Certified correlations of the spin-½ Heisenberg chain of linear tetramers

Each cell n ∈ ℤ has spins aₙ, bₙ, cₙ and dₙ of length ½ (ħ = 1), and

H = Σₙ [aₙ·bₙ + cₙ·dₙ + 0.5 bₙ·cₙ + 0.25 dₙ·aₙ₊₁].

Bound the mean of O = bₙ·cₙ, averaged over n, in every ground state, and then other correlations.

Bounds, including those on probabilities, are rounded outwards (lower ones down, upper ones up). Widths and probabilities come from the printed bounds.

The spectrum of O runs from −0.75 to 0.25. A matrix-product state of bond dimension χ = 16 has energy at most U = −1.53285 per cell. A ground state of H is a trial state for H + tΣₙO, so if that operator's energy is at least L(t), then t⟨O⟩ ≥ L(t) − U.

For t = 0.25, that operator is the sum of the translates of

K = a₂·b₂ + c₂·d₂ + 0.75 b₂·c₂ + 0.125 d₁·a₂ + 0.125 d₂·a₃.

The sectors of K begin at −1.5733 for total spin 0, −1.568 for 1, −0.764 for 2 and 0.75 for 3. The lowest is a root of 256λ⁴ + 480λ³ − 174λ + 27. So ⟨O⟩ ≥ (−1.574 + 1.53285)/0.25 ≥ −0.165.

For t = −0.25, take

K = a₂·b₂ + c₂·d₂ + 0.25 b₂·c₂ + 0.125 d₁·a₂ + 0.125 d₂·a₃.

The sectors of K begin at −1.514 for total spin 0, −1.512 for 1, −0.541 for 2 and 0.625 for 3. The lowest is a root of 1024λ⁴ + 1408λ³ − 592λ² − 470λ + 153. So ⟨O⟩ ≤ (−1.514 + 1.53285)/(−0.25) ≤ −0.075.

Averaged over translations, any state's density matrix on the consecutive sites a₁, b₁, c₁, d₁, a₂, b₂, c₂, d₂, a₃, b₃, c₃ (written a₁…c₃) has equal marginals on its first and last seven spins. Minimizing the energy over all such matrices, at round values of t picked with hindsight from the optimization below, gives:

t | L(t) | ⟨O⟩
−0.02 | −1.530663 | ≤ −0.1093
−0.01 | −1.531749 | ≤ −0.1101
−0.005 | −1.532302 | ≤ −0.1096
0.005 | −1.533426 | ≥ −0.1152
0.01 | −1.533998 | ≥ −0.1148
0.02 | −1.535162 | ≥ −0.1156

With t optimized for each side (in places only coarsely), and shown rounded, the interval closes as follows. Each row rests on separate certificates, which are not printed. Widths are fractions of the operator's spectral range.

best cluster tried of each length, by L(0) | L(0) | best t found (lower, upper) | ⟨O⟩ | width | time
a₁…a₂ | −1.5404 | 0.229, −0.251 | −0.179 to −0.053 | 13% | 0.1 s
d₁…a₃ | −1.5352 | 0.129, −0.13 | −0.154 to −0.083 | 7.1% | 0.06 s
a₁…c₂ | −1.53328 | 0.055, −0.057 | −0.130 to −0.099 | 3.1% | 0.08 s
a₁…d₂ | −1.53328 | 0.055, −0.056 | −0.130 to −0.099 | 3.1% | 0.1 s
a₁…a₃ | −1.532902 | 0.019, −0.019 | −0.118 to −0.107 | 1.1% | 0.6 s
a₁…b₃ | −1.532894 | 0.0182, −0.018 | −0.1174 to −0.1078 | 0.96% | 1 s
a₁…c₃ | −1.532861 | 0.010, −0.010 | −0.1148 to −0.1101 | 0.47% | 6 s

Without any U, a₁…c₃ allows −0.75 to 0.25; with U = −0.687 (χ = 1), −0.740 to 0.25; with U = −1.51 (χ = 2), −0.225 to −0.007.

The same method bounds other means. The last two columns, from the density matrix that gives L(0) and from the trial state, are uncertified.

operator | spectral range | proved on a₁…c₃ | width | at L(0) | trial state
aₙ·bₙ | 1 | −0.7323 to −0.7309 | 0.14% | −0.7316 | −0.7317
bₙ·cₙ | 1 | −0.1148 to −0.1101 | 0.47% | −0.1125 | −0.1124
dₙ·aₙ₊₁ | 1 | −0.0558 to −0.0511 | 0.47% | −0.0535 | −0.0533
aₙ·cₙ | 1 | 0.0951 to 0.0987 | 0.36% | 0.0969 | 0.0969
cₙ·aₙ₊₁ | 1 | 0.0465 to 0.0505 | 0.40% | 0.0485 | 0.0484
aₙ·dₙ | 1 | −0.1132 to −0.1084 | 0.48% | −0.1108 | −0.1108
bₙ·aₙ₊₁ | 1 | −0.0126 to −0.0081 | 0.45% | −0.0103 | −0.0100
cₙ·bₙ₊₁ | 1 | −0.0527 to −0.0481 | 0.46% | −0.0504 | −0.0503
aₙ·aₙ₊₁ | 1 | 0.0094 to 0.0138 | 0.44% | 0.0116 | 0.0112

These averages over n have consequences. The spins aₙ and bₙ are entangled for at least some n, as −0.7309 < −0.25, the limit for separable states, and form a singlet with mean probability 98.0 to 98.3%.